How a potential on N polarizes the rest of HNP⁻

HNP⁻ lies in the yz plane, with z pointing from N to P and H on the +y side. It has N–H = 1.04 Å, N–P = 1.66 Å and ∠HNP = 108°. Ĥ is the Coulomb Hamiltonian of 12 electrons (12 more are frozen) in 9 orbitals: 6a′² 7a′² 8a′² 9a′² 2a″² 10a′² of Hartree–Fock (RHF) in aug-cc-pVDZ, and the 3 virtual combinations closest to the STO-3G space. Its rounded integrals define a finite-basis problem, not the continuum one. Energies are in Eh, with totals counted from E(RHF) = −395.712 Eh. The Fock levels are 6a′ −0.891 (66% on N), 7a′ −0.491 (51% on P), 8a′ −0.322 (55% on N), 9a′ −0.220 (55% on N), 2a″ −0.179 (68% on N), 10a′ −0.034 (88% on P), 3a″ 0.374 (68% on P), 11a′ 0.703 (58% on P) and 12a′ 0.821 (50% on H). Percentages are uncertified weights of orbitals on atoms and, below, of vectors in excitations i → a of the RHF determinant (only the largest are listed).

ψ is the lowest of 1316 ¹A′ states (in Cs), with energy E₀. Let O_b be the number of valence electrons on atom b, in Löwdin-orthogonalized projections of the valence STO-3G functions. Adding −εO_a to Ĥ, where a is N, changes ⟨O_b⟩ by εR_b to first order. Bound R_b, first when b is H. Bounds are rounded outwards. Widths are taken from the printed bounds; other table entries, intermediate steps and diagnostics use unrounded values.

As an exception, the self-response's ratio to the uncoupled one comes from the printed numbers. Its range is rounded outwards.

R_b = 2⟨f|K⁻¹|g⟩, where K = Ĥ − E₀, and f and g are the parts of O_aψ and O_bψ orthogonal to ψ. An untimed diagonalization, then verified, supplies ψ and the gap in K ⪰ Δ for each symmetry in which f has a part:
symmetry | states | lowest state | Δ | f consists of | ‖f‖ | ‖g‖ | ⟨f, g⟩
¹A′ | 1315 | 82% 10a′² → 3a″² | 0.285 | 24% 2a″ → 3a″ and 21% 6a′ → 11a′ | 0.9372 | 0.6329 | −0.3468

For any x and y, with residuals r = f − Kx and s = g − Ky, J = ⟨f, y⟩ + ⟨x, s⟩ is off by ⟨r|K⁻¹|s⟩. As ‖2K⁻¹ − 1/Δ‖ ≤ 1/Δ, R_b lies in 2J + (⟨r, s⟩ ± ‖r‖‖s‖)/Δ (Barnsley–Robinson). With x = y = 0 this is (−0.3468 ± 0.9372×0.6329)/0.285 ≈ [−3.30, 0.87]. Taking x = f/ω, with f's mean excitation energy ω = 1.01, and y likewise, gives −0.5643 + (−0.007425 ± 0.2923×0.1574)/0.285 ≈ [−0.76, −0.42]. Later rows make J stationary in larger spaces: the span of O_cψ over all atoms c, or excitations of the determinant. Widths are relative to the uncertified R_b = −0.543.
x and y | dimension | ms | 2J | centre shift | ± | R_b | relative width | R_a
x = y = 0 | 0 | 6 | 0 | −1.217 | 2.081 | [−3.30, 0.87] | 768% | [0.00, 6.17]
x ∝ f, y ∝ g | 1 | 9 | −0.564 | −0.026 | 0.161 | [−0.76, −0.42] | 63% | [1.73, 2.34]
span of all O_cψ | 2 | 10 | −0.55 | −0.002 | 0.153 | [−0.71, −0.39] | 59% | [1.76, 2.37]
singles | 11 | 18 | −0.453 | −0.388 | 0.787 | [−1.63, −0.05] | 291% | [1.52, 5.08]
up to doubles | 105 | 30 | −0.449 | −0.407 | 0.703 | [−1.56, −0.15] | 260% | [1.62, 4.80]
up to triples | 395 | 20 | −0.537 | −0.041 | 0.072 | [−0.66, −0.50] | 29% | [2.03, 2.54]
up to quadruples | 890 | 48 | −0.5395 | −0.0234 | 0.0266 | [−0.590, −0.536] | 9.9% | [2.06, 2.25]
up to quintuples | 1215 | 72 | −0.54313 | −0.00125 | 0.00131 | [−0.5457, −0.5430] | 0.50% | [2.078, 2.093]

2J is no bound off the diagonal: it is too high in the row 'singles' and too low in 'x ∝ f, y ∝ g'. The 2 vectors made from the correlated ψ give an interval 4.4 times narrower than the 105 excitations of the determinant.

For all atoms, beside the uncertified sum over uncoupled RHF orbitals:
b | bonds from N | ⟨f, g⟩ | uncoupled | x ∝ f, y ∝ g | span of all O_cψ | up to quintuples | first of all the trial spaces to fix the sign
N | 0 | 0.8784 | 3.086 | [1.73, 2.34] | [1.76, 2.37] | [2.078, 2.093] | x ∝ f, y ∝ g
P | 1 | −0.5316 | −2.350 | [−1.83, −1.14] | [−1.85, −1.18] | [−1.547, −1.535] | x ∝ f, y ∝ g
H | 1 | −0.3468 | −0.736 | [−0.76, −0.42] | [−0.71, −0.39] | [−0.5457, −0.5430] | x ∝ f, y ∝ g

The signs provably alternate with the number of bonds. By the best bounds on R_a, the self-response is 0.67 to 0.68 times the uncoupled one.